Anisotropic intensity-dependent Rabi model: which of two sectors lies lower

A doublet (σz = ±1, σ₊ = σ₋† = |↑⟩⟨↓|) couples to an untruncated oscillator a. In units of a's quantum,
H = a†a + 0.25σz + 0.25(a√(a†a)σ₊ + √(a†a)a†σ₋) + 0.6(√(a†a)a†σ₊ + a√(a†a)σ₋).
E₁ is the lowest energy among the states that H connects to |0,↓⟩ (no quanta), and E₂ the same for |0,↑⟩. Enclose E₂ − E₁.

Bounds are rounded outwards (lower ones down, upper ones up), and pivots are rounded down. Gaps come from the printed numbers.

First sector. a√(a†a)σ₊ annihilates |0,↓⟩, and √(a†a)a†σ₊ and √(a†a)a†σ₋ alternately generate |0,↓⟩, |1,↑⟩, |2,↓⟩, |3,↑⟩, |4,↓⟩, …. In this chain d(n) = ⟨n|H|n⟩ and β(n) = ⟨n−1|H|n⟩², counting sites from 0.
|2j,↓⟩: d(2j) = 2j − 0.25, β(2j) = 0.0625(2j)².
|2j+1,↑⟩: d(2j+1) = (2j+1) + 0.25 = 2j + 1.25, β(2j+1) = 0.36(2j+1)².
Thus d = −0.25, 1.25, 1.75, 3.25, 3.75, 5.25, 5.75, 7.25, … and β = 0, 0.36, 0.25, 3.24, 1, 9, 2.25, 17.64, ….

Second sector. a√(a†a)σ₋ annihilates |0,↑⟩, and √(a†a)a†σ₋ and √(a†a)a†σ₊ alternately generate |0,↑⟩, |1,↓⟩, |2,↑⟩, |3,↓⟩, |4,↑⟩, ….
|2j,↑⟩: d(2j) = 2j + 0.25, β(2j) = 0.36(2j)².
|2j+1,↓⟩: d(2j+1) = (2j+1) − 0.25 = 2j + 0.75, β(2j+1) = 0.0625(2j+1)².
Thus d = 0.25, 0.75, 2.25, 2.75, 4.25, 4.75, 6.25, 6.75, … and β = 0, 0.0625, 1.44, 0.5625, 5.76, 1.5625, 12.96, 3.0625, ….

In the first sector, ψ = (50, −19, 7, −4, 1) has Σψ² = 2927 and Σdψ² = −625 + 451.25 + 85.75 + 52 + 3.75 = −32.25, and the links subtract 2(950√0.36 + 133√0.25 + 28√3.24 + 4√1) ≥ 1381.8, so ⟨H⟩ ≤ (−32.25 − 1381.8)/2927 ≤ −0.483. For any weight q > 0, a link can lower the energy by at most qψ(n)² + (β/q)ψ(n−1)², by a completed square. So H ≥ diag R, with R(n) = d(n) − q(n) − β(n+1)/q(n+1) and q(0) = 0. In the second sector, q(2j) = 0.64(2j) and q(2j+1) = 0.25(2j+1) give
R(2j) = 2j + 0.25 − 0.64(2j) − 0.25(2j+1) = 0.22j,
R(2j+1) = 2j + 0.75 − 0.25(2j+1) − 0.5625(2j+2) = 0.375j − 0.625.
Beyond site 6, R(n) ≥ R(7) = 0.5 ≥ x = −0.144, so there the pivots of H − x, eliminated inwards by p(n) = d(n) − x − β(n+1)/p(n+1), are at least q(n). From q(7) = 1.75, rounding down:
p(6): 6.394 − 3.0625/1.75 → 4.644
p(5): 4.894 − 12.96/4.644 → 2.103
p(4): 4.394 − 1.5625/2.103 → 3.651
p(3): 2.894 − 5.76/3.651 → 1.316
p(2): 2.394 − 0.5625/1.316 → 1.966
p(1): 0.894 − 1.44/1.966 → 0.161
p(0): 0.394 − 0.0625/0.161 → 0.005
All are positive, so E₂ ≥ −0.144 > −0.483 ≥ E₁.

Conversely, for E₂, ψ = (13, −20, 12, −7, 4, −2, 1) has Σψ² = 783 and Σdψ² = 42.25 + 300 + 324 + 134.75 + 68 + 19 + 6.25 = 894.25, and the links subtract 2(260√0.0625 + 240√1.44 + 84√0.5625 + 28√5.76 + 8√1.5625 + 2√12.96) ≥ 1000.8, so ⟨H⟩ ≤ (894.25 − 1000.8)/783 ≤ −0.136. For E₁, q(2j) = 0.25(2j) and q(2j+1) = 0.64(2j+1) give
R(2j) = 2j − 0.25 − 0.25(2j) − 0.5625(2j+1) = 0.375j − 0.8125,
R(2j+1) = 2j + 1.25 − 0.64(2j+1) − 0.25(2j+2) = 0.22j + 0.11.
Beyond site 4, R(n) ≥ R(6) = 0.3125 ≥ x = −0.488, and from q(5) = 3.2:
p(4): 4.238 − 9/3.2 → 1.425
p(3): 3.738 − 1/1.425 → 3.036
p(2): 2.238 − 3.24/3.036 → 1.17
p(1): 1.738 − 0.25/1.17 → 1.524
p(0): 0.238 − 0.36/1.524 → 0.001
Hence 0.339 ≤ E₂ − E₁ ≤ −0.136 + 0.488 = 0.352.

With more digits, and the two gaps' sum relative to the splitting of about 0.345:
last site kept | E₁ | E₂ | both gaps/splitting | decided | time
1 | [−0.532, −0.460] | [−0.47, 0.15] | 2.0 | no | 6 ms
3 | [−0.4896, −0.4823] | [−0.23, −0.09] | 0.43 | yes | 7 ms
5 | [−0.48478, −0.48418] | [−0.152, −0.133] | 0.057 | yes | 6 ms
8 | [−0.484357, −0.484340] | [−0.13944, −0.13887] | 0.0017 | yes | 8 ms
11 | [−0.48434703, −0.48434671] | [−0.139049, −0.139027] | 6.5e-5 | yes | 7 ms
So 0.345297 ≤ E₂ − E₁ ≤ 0.345321 from the last row, against 0.5 without the coupling. The last row's upper states have ⟨a†a⟩ ≈ 0.193 and ⟨σz⟩ ≈ −0.730, against ⟨a†a⟩ ≈ 1.20 and ⟨σz⟩ ≈ −0.149 (uncertified).

With the couplings scaled by λ:
λ | E₂ − E₁
0.25 | [0.506, 0.507]
0.5 | [0.515, 0.516]
0.75 | [0.483, 0.484]
1 | [0.345, 0.346]